Random isotopes in a harmonic sawtooth chain: the zero-point energy

Atoms of mass 1 on the infinite sawtooth chain (a base chain of A sites, with a tip B joined to both ends of each base bond) have one displacement x each. An A site (1/2 of all) has 2 tip bonds and 2 base bonds, and a B site has 2 tip bonds. A bond costs ½K(x_i − x_j)², with K = 1 (tip) and 1 (base). Independently, with probability 1/3, each A atom has its mass multiplied by 1/4.
Bound the quantum ground-state energy per atom, e, with ħ = 1.

Bounds and ranges, including those in percent, are rounded outwards (lower ends down, upper ends up). Gaps and other percentages come from the printed bounds.

Let ξ = 1 or 4 be the factor on an A atom's inverse mass, so that ξ_k = ⟨ξᵏ⟩ = 2, 6, 22, 86. With D the force-constant matrix in mass-weighted coordinates, e = ½ tr √D per atom. This is 0.793550 to 0.793587 if every ξ = 1, and 1.270029 to 1.270120 if every ξ = 4. It is jointly concave in the ξ's and, as a trace norm, jointly convex in their square roots. By Jensen's inequality, the uniform crystal with ξ = 2 gives e ≤ 0.98919, and that with ξ = 16/9 = ⟨√ξ⟩² gives e ≥ 0.95067. With Φ the force constants, D has the spectrum of D′ = √Φ M⁻¹ √Φ, which is linear in the ξ's. Raising one ξ lowers D′^(−1/2), and with it the slope of e in any other, so e is also concave in the probability. Two pure domains thus give e ≥ 2/3 × 0.793550 + 1/3 × 1.270029 ≥ 0.95237.

At most μ₀ = 1 mode per atom can have ω > 0. The moments μ_k = tr Dᵏ per atom are sums over closed walks on the atoms. Staying has the weight 4/m on A and 2/m on B, and stepping along a bond −K/m. Using one A atom j times brings a factor ξ_j:
μ₁ = 1 + 2ξ₁ = 5
μ₂ = 2 + 2ξ₁ + 8ξ₂ + ξ₁² = 58
μ₃ = 4 + 6ξ₁ + 12ξ₂ − 3ξ₁² + 32ξ₃ + 12ξ₁ξ₂ = 924
μ₄ = 8 + 16ξ₁ + 36ξ₂ − 6ξ₁² + 64ξ₃ − 24ξ₁ξ₂ + 128ξ₄ + 64ξ₁ξ₃ + 33ξ₂² + 2ξ₁²ξ₂ = 16412

Now 2e sums ω over the modes, and μ_k sums ω²ᵏ. By Hölder's inequality, e ≤ ½√(μ₀μ₁) ≤ 1.1181 and e ≥ ½√(μ₁³/μ₂) ≥ 0.7340. Polynomials that are nonnegative for ω ≥ 0 and have no odd power beyond ω, summed over the modes, do better:
(ω − 1.5)²(ω − 4)²(ω² + 11ω + 36.25) = ω⁶ − 42.5ω⁴ + 841.5625ω² − 1996.5ω + 1305 ≥ 0, so 3993e ≤ 1305μ₀ + 841.5625μ₁ − 42.5μ₂ + μ₃, or e ≤ 0.9947.
ω(ω − 2)²(ω − 4)²(11ω³ + 132ω² + 556ω + 864) = 11ω⁸ − 456ω⁶ + 6576ω⁴ − 47360ω² + 55296ω ≥ 0, so 110592e ≥ 47360μ₁ − 6576μ₂ + 456μ₃ − 11μ₄, or e ≥ 0.8699.

Such polynomials with n double roots need the moments up to μ_2n, and the best roots are Gauss nodes. The moments are exact, from an expansion in the fluctuations of ξ with the listed number of terms.
n | μ_2n/μ_(2n−1) | terms | e ≥ | e ≤ | gap/upper bound | seconds from n − 1 to n
2 | 17.8 | 92 | 0.8863 | 0.9943 | 11% | 0.002
3 | 19.0 | 256 | 0.9143 | 0.9748 | 6.2% | 0.002
4 | 19.7 | 648 | 0.9332 | 0.9645 | 3.2% | 0.004
5 | 20.2 | 1492 | 0.9417 | 0.9619 | 2.1% | 0.005
6 | 20.7 | 3344 | 0.9437 | 0.9592 | 1.6% | 0.008
8 | 21.3 | 15264 | 0.9478 | 0.9564 | 0.90% | 0.03
10 | 21.7 | 65600 | 0.9500 | 0.9556 | 0.59% | 0.2
12 | 21.9 | 273024 | 0.9510 | 0.9547 | 0.39% | 0.8
14 | 22.1 | 1116416 | 0.95168 | 0.95443 | 0.29% | 3
15 | 22.2 | 2247424 | 0.95186 | 0.95430 | 0.26% | 6
The moments haven't caught up with the lower bound from uniform crystals, and 0.95237 ≤ e ≤ 0.95430.

The random mixture lies at most 0.21% above two pure domains. At other probabilities, with n = 14 or the domains for the lower bound:
probability | μ₁ | μ₂ | e ≥ | e ≤ | excess over domains
0.1 | 3.6 | 26.29 | 0.84119 (domains) | 0.84257 | at most 0.17%
0.25 | 4.5 | 46.5625 | 0.91266 (domains) | 0.91456 | at most 0.21%
0.5 | 6 | 81.25 | 1.03178 (domains) | 1.03400 | at most 0.22%
0.75 | 7.5 | 117.0625 | 1.15090 (domains) | 1.15283 | at most 0.17%
0.9 | 8.4 | 139.09 | 1.22238 (domains) | 1.22375 | at most 0.12%